A two-dimensional donor with Rashba and Dresselhaus couplings, in an in-plane Zeeman field

In effective atomic units, H = ½p² − 2σ_yp_x − ½σ_x − 1/r, with Pauli matrices σ. The Rashba and Dresselhaus constants are 1 and −1, with x along [110]. Enclose E, the lowest level with even parity under x → −x combined with σ_x, in the 2D continuum.

Bounds, including intermediate ones, are rounded outwards (lower ones down, upper ones up), and each ε up to which W ≥ 0 is proved is rounded down. Gaps and percentages come from the printed numbers.

Without the attraction, H₀ has the lowest band ½p² − √((2p_x)² + 0.5²). At its minimum the spin makes an angle with the field whose cosine is 0.125, and the energy is E₀ = −2²/2 − 0.5²/8 = −65/32. Below, a label (m, spin) stands for its normalized projection on the mirror sector, so that m = 0 with ↑ has the spinor (|↑⟩ + |↓⟩)/√2.

Absorbing the coupling into a matrix gauge field costs at most 4/2, so the diamagnetic inequality gives E ≥ −2 − 2 − 0.5 = −4.5. Giving 0.25p² to the attraction puts its lowest level in this sector, n = 1/2, at −2/0.5. Then the band of H₀ − 0.25p² starts at −2²/1 − 0.5·0.5²/8 = −257/64. Together, E ≥ −8.016. From above, the trial function e^(−λr) with n, m, spin = 1/2, 0, ↑ has ⟨H⟩ = 0.5λ² − 2λ − 0.5, and λ = 2 gives E ≤ −2.5.

To prove E ≥ ε, show that H − ε has no negative eigenvalue. For a share t of the kinetic energy, write H − ε = [t(p² + λ²)/2 − 1/r] + W. The bracket is diagonal in the Sturmians, which are Coulomb functions with the common exponent λ and ⟨1/r⟩ = 1. Its entries are tλn − 1, with n = radial nodes + |m| + ½, so only the first few are negative. If W ≥ 0, then W ≥ WP(PWP)⁻¹PW for any projector P (Aronszajn), and with P on a few Sturmians that leaves a finite matrix. For one function φ, with w = ⟨s, Wφ⟩ on each Sturmian s, the determinant changes sign, so that one negative eigenvalue is lifted, if ⟨φ, Wφ⟩ + Σw²/(tλn − 1) < 0. Sturmians left out of a table have w = 0.

Take t = 0.4, λ = 3 and ε = −5.3. Then the band of H₀ − 0.2p² starts at −2²/1.2 − 0.6·0.5²/8 ≥ −3.35209. That is at least ε + tλ²/2 = −3.5, so W ≥ 0. For the single Sturmian φ with n, m, spin = 1/2, 0, ↑,
  Wφ = [0.9/r + 0.8 − 2σ_yp_x − ½σ_x]φ.
The table has each operator's element between s and φ at λ = 1. By scaling, w is their sum with the weights 0.8/3 ≈ 0.26667, −2 and −0.5/3 ≈ −0.16667, plus 0.9 for s = φ.
s (n, m, spin) | overlap | σ_yp_x | σ_x | w | tλn − 1 | w²/(tλn − 1)
1/2, 0, ↑ | 1/2 | 0 | 1/2 | 0.9500 | −0.4 | −2.256
3/2, 0, ↑ | −1/2 | 0 | −1/2 | −0.05000 | 0.8 | 0.0031
3/2, 1, ↑ | 0 | √2/4 | 0 | −0.7071 | 0.8 | 0.6250
3/2, 1, ↓ | 0 | −√2/4 | 0 | 0.7071 | 0.8 | 0.6250
The last column and ⟨φ, Wφ⟩ = 0.9500 add up to −0.053 < 0. That lifts the bracket's only negative entry, so E ≥ −5.3.

A mixture φ = Σ c·s does better, at t = 0.32, λ = 3 and ε = −4.48. Then the band of H₀ − 0.16p² starts at −2²/1.36 − 0.68·0.5²/8 ≥ −2.96243. That covers ε + tλ²/2 = −3.04. With ⟨X⟩ for ⟨s, Xφ⟩ at λ = 3,
  w = ⟨s, Wφ⟩ = 2.04·n·c − 0.02⟨1⟩ − 2⟨σ_yp_x⟩ − 0.5⟨σ_x⟩.
s (n, m, spin) | c | ⟨1⟩ | ⟨σ_yp_x⟩ | ⟨σ_x⟩ | w | tλn − 1 | w²/(tλn − 1)
1/2, 0, ↑ | 6 | 1.0000 | 0.70711 | 1.0000 | 4.1858 | −0.52 | −33.694
3/2, 0, ↑ | 0 | −1.0000 | 0 | −1.0000 | 0.52000 | 0.44 | 0.61455
3/2, 1, ↑ | 1 | 0.500000 | 2.12132 | −0.500000 | −0.94264 | 0.44 | 2.0195
3/2, 1, ↓ | −1 | −0.500000 | −2.12132 | 0.500000 | 0.94264 | 0.44 | 2.0195
5/2, 0, ↑ | 0 | 0 | −0.70711 | 0 | 1.4142 | 1.4 | 1.4285
5/2, 1, ↑ | 0 | −0.28868 | 0 | 0.28868 | −0.13857 | 1.4 | 0.0137
5/2, 1, ↓ | 0 | 0.28868 | 0 | −0.28868 | 0.13857 | 1.4 | 0.0137
5/2, 2, ↑ | 0 | 0 | −0.86603 | 0 | 1.7321 | 1.4 | 2.1430
5/2, 2, ↓ | 0 | 0 | −0.86603 | 0 | 1.7321 | 1.4 | 2.1430
Here Σ cw = 23.23 and the last column sums to −23.30. Their total is negative, so E ≥ −4.48.

Now P takes all Sturmians with n ≤ N. The upper bound is Rayleigh–Ritz's in the same shells, with its own λ, and both are checked in interval arithmetic.
N | functions | λ | t | lower | upper | gap/binding | seconds, given λ
1/2 | 1 | 3 | 0.4 | −5.3 | −2.5 | 1.3 | 0.009
3/2 | 4 | 3 | 0.32 | −4.44 | −3.83 | 0.28 | 0.009
5/2 | 9 | 3 | 0.3 | −4.264 | −4.126 | 0.063 | 0.009
9/2 | 25 | 3 | 0.297 | −4.2093 | −4.2040 | 0.0024 | 0.01
13/2 | 49 | 3 | 0.297 | −4.207395 | −4.20721 | 8.5e-5 | 0.02
19/2 | 100 | 3 | 0.297 | −4.20733118 | −4.20733017 | 4.6e-7 | 0.03
The binding energy obeys 2.17608017 ≤ E₀ − E ≤ 2.17608118, and relative gaps use its lower end. The earlier lower bounds fall short of the best upper one by 13% (diamagnetic inequality), 175% (shared kinetic energy), 50% (one-function projection) and 13% (mixture).

Perturbation theory from −2 adds −0.5 at first order, and −2 (|m| = 1) at second order. Its total, −4.500, is below the best lower bound by 13% of the binding energy.

Keeping only the lowest angular momenta, at N = 13/2 and the same λ, with t searched afresh:
max abs(m) | its weight in ψ at N = 19/2 (uncertified) | lower | upper
0 | 0.6763 | −5.16 | −2.4
1 | 0.2541 | −4.41 | −3.91
2 | 0.0581 | −4.251 | −4.154
3 | 0.0093 | −4.2140 | −4.1978
4 | 0.0019 | −4.2087 | −4.2056

At N = 13/2 and λ = 3, a small t leaves more Sturmians with tλn < 1, and a large t makes W ≥ 0 fail sooner:
t | 1/(tλ) | W ≥ 0 is proved up to ε = | lower
0.03 | 11.1 | −2.228 | none found
0.07 | 4.76 | −2.495 | −4.2099
0.2 | 1.67 | −3.425 | −4.20759
0.297 | 1.12 | −4.204 | −4.207395
0.59 | 0.565 | −7.546 | −7.55

The best Ritz function's moments (uncertified), with the first trial's in brackets, are ⟨1/r⟩ ≈ 4.24 (4.00), ⟨r⟩ ≈ 0.467 (0.500), ⟨σ_yp_x⟩ ≈ 1.85 (0) and ⟨σ_x⟩ ≈ 0.473 (1.00).

Other levels, bounded the same way:
sector | level | lower | upper | level − E ≥ | ≤
odd mirror parity | 1 | −3.8566 | −3.8565 | 0.3507 | 0.3509

Varying a factor on the coupling:
factor | E₀ | binding at least | at most
0.3 | −0.5 | 2.1353 | 2.1354
0.7 | −1.044 | 2.2470 | 2.2471
1 | −65/32 | 2.1760 | 2.1761
1.4 | −3.936 | 2.1010 | 2.1012
So the binding energy isn't monotonic in it.